A four-state model of the dipole moment μ_z of diformamide, bounded by hand

Diformamide, C₂H₃NO₂, is the planar all-trans zigzag O–CH–NH–CH–O, numbered 1 to 5 in that order. Its chain bonds lie in the yz plane at ±30° to +y, with the even atoms towards +z, and all its angles are 120°. Its bonds, and their symmetric copies, are O1–C2 = 1.21, C2–N3 = 1.39, C–H = 1.09 and N–H = 1.01 Å. Take the Coulomb Hamiltonian Ĥ of 6 π electrons (32 more are frozen) in 5 orbitals: π₁² π₂² π₃² of Hartree–Fock (RHF) in cc-pVDZ, and the 2 virtual π combinations closest to the STO-3G space. A is the dipole moment μ_z, Σqz over all charges q, about the centre of nuclear charge (in D).

Keep only the RHF determinant Φ and the normalized parts π₂² → π₄² of ĤΦ, π₂ → π₄ of AΦ and π₂ π₃ → π₄ π₅ of ĤΦ. In that order, rounding defines a finite model. With rows separated by semicolons, the energy above Φ's, in 0.01 Eh, is
H = [0, 9, 0, 10; 9, 101, −7, −16; 0, −7, 57, −2; 10, −16, −2, 126],
and A = 2.247 + 0.1B, with
B = [0, 0, 19, 0; 0, −20, 19, 0; 19, 19, −10, 1; 0, 0, 1, −29].
Enclose ⟨B⟩ in the lowest eigenvector ψ of H, whose eigenvalue is E₀. Bounds are rounded outwards.

The bounds on s² and 2sΔ, and the second proof's energy U, are rounded up before they are used. Widths and the percentage come from the printed numbers.

Without its first row and column, H has Gershgorin discs that start at 101 − 7 − 16 = 78, 57 − 7 − 2 = 48 and 126 − 16 − 2 = 108. By interlacing, its second eigenvalue is at least β = 48. The discs of B give −49 ≤ B ≤ 29. A trial vector with mean energy U and variance σ² is within an angle of ψ whose sine s obeys s² ≤ σ²/(σ² + (β − U)²). If B has mean b and variance Δ² in it, splitting ψ along and across it gives b − 2sΔ − s²(b + 49) ≤ ⟨B⟩ ≤ b + 2sΔ + s²(29 − b).

Φ itself has U = b = 0, σ² = 9² + 10² = 181 and Δ² = 19² = 361. So s² ≤ 181/(181 + 48²) ≈ 0.0729, 2sΔ ≤ 10.3, and ⟨B⟩ lies in [−14, 13].

First-order perturbation theory gives (1, −9/101, 0/57, −10/126), and 20 times that rounds to v = (20, −2, 0, −2). Then v·v = 408, Hv = (−38, 10, 18, −20) and Bv = (0, 40, 340, 58), so U = −740/408 ≈ −1.81373, σ² = 2268/408 − U² ≈ 2.2692, b = −196/408 ≈ −0.480 and Δ² = 120564/408 − b² ≈ 295.3. So s² ≤ 2.2692/(2.2692 + 49.814²) ≈ 0.000914, 2sΔ ≤ 1.04, and ⟨B⟩ lies in [−1.6, 0.6].

Correcting each entry but the first by its residual over H_ii − U gives (20, −2 − 6.4/102.8, −18/58.8, −2 + 23.6/127.8), and 5 times that rounds to v = (100, −10, −2, −9). Then v·v = 10185, Hv = (−180, 48, −26, 30) and Bv = (−38, 162, 1721, 259), so U = −18698/10185 ≈ −1.835837, σ² = 36280/10185 − U² ≈ 0.19180, b = −11193/10185 ≈ −1.099 and Δ² = 3056610/10185 − b² ≈ 298.9. So s² ≤ 0.19180/(0.19180 + 49.836²) ≈ 7.73×10⁻⁵, 2sΔ ≤ 0.305, and ⟨B⟩ lies in [−1.41, −0.79].

A second proof needs no gap. If H + λB − L is positive, its mean in ψ gives λ⟨B⟩ ≥ L − E₀ ≥ L − U, with U = −1.8358 from the last v. Each L is just under the lowest eigenvalue of H + λB, found numerically, at the best of 12 round λ of each sign. For λ = 0.02 and L = −1.8594 that matrix is [1.8594, 9, 0.38, 10; 9, 102.4594, −6.62, −16; 0.38, −6.62, 58.6594, −1.98; 10, −16, −1.98, 127.2794]. Eliminating from the last row up, exactly but shown rounded, leaves [1.07373, 10.25708, 0.53556; 10.25708, 100.44808, −6.8689; 0.53556, −6.8689, 58.6286], then [1.06883, 10.31982; 10.31982, 99.64332], and finally 1.06883 − 10.31982²/99.64332 ≈ 3×10⁻⁵. All pivots are positive, so ⟨B⟩ ≥ (−1.8594 + 1.8358)/0.02 = −1.18.

For λ = −0.02 and L = −1.8212 that matrix is [1.8212, 9, −0.38, 10; 9, 103.2212, −7.38, −16; −0.38, −7.38, 59.0212, −2.02; 10, −16, −2.02, 128.4012]. Eliminating from the last row up, exactly but shown rounded, leaves [1.04239, 10.24609, −0.22268; 10.24609, 101.22745, −7.63171; −0.22268, −7.63171, 58.98942], then [1.04155, 10.21729; 10.21729, 100.2401], and finally 1.04155 − 10.21729²/100.2401 ≈ 0.0001. All pivots are positive, so ⟨B⟩ ≤ (−1.8212 + 1.8358)/(−0.02) = −0.73.

The second proof's interval is 1.4 times narrower than the first proof's best. Together they put ⟨B⟩ in [−1.18, −0.79], and this model's ⟨A⟩ in [2.129, 2.168] D. Diagonalization (uncertified) gives E₀ = −1.8382, a second eigenvalue of 55.7 against β = 48, and ⟨B⟩ = −0.957, of whose size the width is 41%. With all ¹A₁ states of these orbitals, ⟨A⟩ would be 1.87; the bounds cover neither the truncation nor the rounding.